Quantum Max Cut on a graph with 7 vertices and 8 edges

On 7 qubits, hᵢⱼ = (1 − SWAPᵢⱼ)/2 projects on a singlet. Bound the top eigenvalue λ of Σ hᵢⱼ over the 8 edges 1–2, 2–3, 2–4, 2–5, 3–4, 5–6, 5–7, 6–7.

Bounds are rounded outwards (lower ones down, upper ones up). Percentages come from the printed bounds, and the share of λ that the matching achieves is rounded down.

Any state's score bounds λ from below. A maximum cut, {1,3,4,5,7} | {2,6}, misses 3–4, 5–7, and scores 6/2 as a product state. Singlets on the matching 2–5, 3–4, 6–7 leave 1/4 on the other edges, and score 3 + 5/4 = 4.25.

From above, a star of d edges has Σh ≤ (d+1)/2, so the positive parts of 2⟨h⟩ − 1 form a fractional matching. Its dual, yᵢ + yⱼ ≥ 1 with y = 1 on {2,3} and 1/2 on {5,6,7} (0 elsewhere), gives λ ≤ (8 + 3.5)/2 = 5.75.

Squares of Hermitian operators are nonnegative, and expand by h² = h and {hᵢⱼ, hᵢₖ} = (hᵢⱼ + hᵢₖ − hⱼₖ)/2.
  (3 − 2(h₁₂ + h₂₅))² = 9 − 6(h₁₂ + h₂₅) − 2h₁₅, weight 1
  (3 − 2(h₂₃ + h₂₄ + h₃₄))² = 9 − 6(h₂₃ + h₂₄ + h₃₄), weight 1
  (3 − 2(h₅₆ + h₅₇ + h₆₇))² = 9 − 6(h₅₆ + h₅₇ + h₆₇), weight 1
The weighted sum is ≥ 0, with constant 9 + 9 + 9 = 27. Dropping non-edges, each coefficient of −h should reach 6:
  1–2: 6
  2–3, 2–4: 6
  2–5: 6
  3–4: 6
  5–6, 5–7: 6
  6–7: 6
So λ ≤ 27/6 = 4.5.

An eigenstate of total spin 1/2 attains this, so λ = 4.5 exactly, and the stars are 28% off. At level k of a hierarchy, a semidefinite program finds the best sum of squares of degree-k polynomials in Paulis or swaps:
  Pauli level 1 (12 moments): λ ≤ 5.7501, 28% off
  swap level 1 (53 moments): λ ≤ 4.50001, <0.001% off

Total spin 7/2 scores 0. For each lower total spin S, the top eigenvalue, and its bound from swap level 1 with ⟨hS²⟩ = S(S+1)⟨h⟩ imposed:
  S = 5/2, irrep [6,1], dimension 7 − 1 = 6: x/2 ≈ 2.631, where x³ − 9x² + 21x − 7 = 0; bound 2.631
  S = 3/2, irrep [5,2], dimension 21 − 7 = 14: 4; bound 4.001
  S = 1/2, irrep [4,3], dimension 35 − 21 = 14: 4.5; bound 4.501
Only S = 1/2 has a bound reaching λ.

By the printed squares alone, the matching achieves 4.25/4.5 ≥ 94.4% of λ.